Boundary terms in a cluster bound for the spinless t–V model on a chain with triangles, four-rings and four sites per cell at n = 1/2

Spinless fermions move on an infinite one-dimensional lattice with sites A, B, C and D in each cell. Each cell's bonds, with the far end's cell offset in brackets, are of four types:
  α: A–C, B–D
  β: A–D, B–C
  γ: C–D
  δ: B–D(1), C–A(1)
Coordination numbers are 3 for A and B, and 4 for C and D.

  H = Σ_bonds [−t T_ij + V q_i q_j],

with T_ij = c†_i c_j + h.c. and q_i = n_i − ½. Here t = 1 and V = −1. There are n = 1/2 fermions per site, or 2 per cell, and e is the ground-state energy per site.

Take the cluster A0 B0 C0 D0 A1 D1, with sites numbered 1 to 6 in that order. Sites are named by position, so B1 is site B of cell 1. Which equalities between the means of equivalent operators raise its lower bound on e most, starting from equal weights?

Bounds are rounded outwards (lower ones down, upper ones up). Gaps and percentages come from the printed numbers.

Averaging a ground state over the lattice's symmetries keeps its energy and gives equivalent terms equal means. The equivalent sites are A ~ B and C ~ D. So if a cluster operator h has the same total coefficient, for each type of term, as one cell of H − μ Σ q_i, then 4e = ⟨h⟩, which is at least the lowest level λ of h over all sectors of particle number. Each bound has its own best μ, and a cluster's means refer to a mixture of the lowest states of h with the right density. The cluster has the bonds α 13 24, β 14 23 56, γ 34, δ 26 35. Equal weights give
  h = −(T_13 + T_24 + T_26 + T_34 + T_35) − (2/3)(T_14 + T_23 + T_56) − (q_1 q_3 + q_2 q_4 + q_2 q_6 + q_3 q_4 + q_3 q_5) − (2/3)(q_1 q_4 + q_2 q_3 + q_5 q_6) − μ[(2/3)(q_1 + q_2 + q_3 + q_4 + q_5 + q_6)],
and e ≥ −0.8108 at μ ≈ 0.00. The largest sector has 20 states. Some of the means that should agree are (uncertified)
  T_14 0.450, T_23 0.130, T_56 0.466;
  T_26 0.677, T_35 0.582;
  q_1 −0.191, q_2 0.044, q_5 0.200;
  q_3 −0.060, q_4 −0.101, q_6 0.107.

Upper bounds come from trial states. Uncorrelated sites, filled at random, have energy 0. A Hartree–Fock state with about equal densities on equivalent sites gives e ≤ −0.6824. Matrix-product states of bond dimension 16, 40 and 100 give e ≤ −0.6971, −0.6985 and −0.6987. A gap is the distance from a lower bound to −0.6987, relative to the energy 0.6987 gained over the uncorrelated sites.

If operators F and G are equivalent in the lattice, a multiple of F − G may be added to h, and the best one forces ⟨F⟩ = ⟨G⟩. For the five types of operator whose means disagree most, among simple ones on up to three orbitals, imposing just the most violated relation gives
  q_5 − q_1, with mean 0.391: e ≥ −0.7857;
  T_56 − T_23, with mean 0.336: e ≥ −0.7994;
  q_3 T_25 − q_6 T_25, with mean 0.231: e ≥ −0.7853;
  q_2 T_34 − q_1 T_34, with mean 0.231: e ≥ −0.7900;
  q_6 − q_4, with mean 0.208: e ≥ −0.8028.
Each step below makes such trials and keeps the best, reoptimizing all coefficients. An arrow is a translation, and ~ another symmetry.
step | F | G | their sites | ⟨F⟩, ⟨G⟩ before | both after | lower bound | its rise as a share of the starting gap
1 | q_3 T_25 | q_6 T_25 | C0 B0 A1 ~ D1 B0 A1 | 0.003, −0.228 | −0.090 | −0.7853 | 23%
2 | q_5 | q_1 | A1 → A0 | 0.265, −0.152 | 0.059 | −0.7619 | 21%
3 | T_24 | T_13 | B0 D0 ~ A0 C0 | 0.630, 0.524 | 0.552 | −0.7597 | 2.0%
4 | T_14 | T_23 | A0 D0 ~ B0 C0 | 0.406, 0.286 | 0.329 | −0.7581 | 1.4%
5 | q_1 | q_2 | A0 ~ B0 | 0.048, −0.002 | 0.029 | −0.7576 | 0.4%
6 | q_1 q_4 | q_5 q_6 | A0 D0 → A1 D1 | −0.002, −0.028 | −0.009 | −0.7570 | 0.5%
7 | q_3 q_5 | q_2 q_6 | C0 A1 ~ B0 D1 | −0.070, −0.085 | −0.076 | −0.7566 | 0.4%
8 | q_2 T_35 | q_5 T_26 | B0 C0 A1 ~ A1 B0 D1 | 0.045, 0.033 | 0.041 | −0.7563 | 0.3%
9 | q_2 T_34 | q_1 T_34 | B0 C0 D0 ~ A0 C0 D0 | −0.089, −0.102 | −0.096 | −0.7560 | 0.3%

Steps 1, 8 and 9 bring in operators that h did not contain. Rounded to three decimals, the final certificate, at μ = 0.252, adds to h
  0.8(q_3 T_25 − q_6 T_25) + 0.508(q_5 − q_1) + 0.235(T_24 − T_13) + 0.098(T_14 − T_23) + 0.305(q_1 − q_2) + 0.207(q_1 q_4 − q_5 q_6) + 0.188(q_3 q_5 − q_2 q_6) + 0.232(q_2 T_35 − q_5 T_26) + 0.189(q_2 T_34 − q_1 T_34).
With 0, 1, 2, … fermions the lowest levels are about −1.25, −2.74, −3.023, −3.024, −3.024, −2.89, −2.25. The proved minimum gives e ≥ −3.0239/4 ≥ −0.7560.

Optimizing the weights of H's terms imposes 12 relations and gives −0.7560. Whole families add to that:
family | more relations | lower bound | share of that gap closed
+ q_k T_ij | 12 | −0.7543 | 3.0%
+ q_k q_i q_j | 4 | −0.7554 | 1.0%
+ the families on up to three orbitals together | 16 | −0.7542 | 3.1%
The single families' largest mismatches at the optimized weights are q_3 T_25 −0.105 against q_6 T_25 −0.114; q_2 q_5 q_6 −0.006 against q_2 q_3 q_5 −0.011.
The last row took 0.2 s from a warm start, and the nine chosen relations reach 97% of its gain over their starting point.

The gap 0.0555 of the best bound splits among the terms of H by the difference of their uncertified means:
term | coefficient per site | mean in the bound | in the best trial state | part of the gap
T_ij on α bonds | −0.5 | 0.580 | 0.476 | 0.052
q_i q_j on α bonds | −0.5 | −0.075 | −0.039 | −0.018
T_ij on β bonds | −0.5 | 0.354 | 0.349 | 0.003
q_i q_j on β bonds | −0.5 | −0.014 | −0.009 | −0.003
T_ij on γ bonds | −0.25 | 0.317 | 0.366 | −0.012
q_i q_j on γ bonds | −0.25 | −0.030 | −0.022 | −0.002
T_ij on δ bonds | −0.5 | 0.601 | 0.489 | 0.056
q_i q_j on δ bonds | −0.5 | −0.081 | −0.041 | −0.020

Result: −0.7542 ≤ e ≤ −0.6987, a gap of 7.9%. The lower bound comes from adding the families on up to three orbitals together, by a separate certificate that is not shown. The best mean-field energy found, −0.6824, is too high by 0.0163 to 0.0718.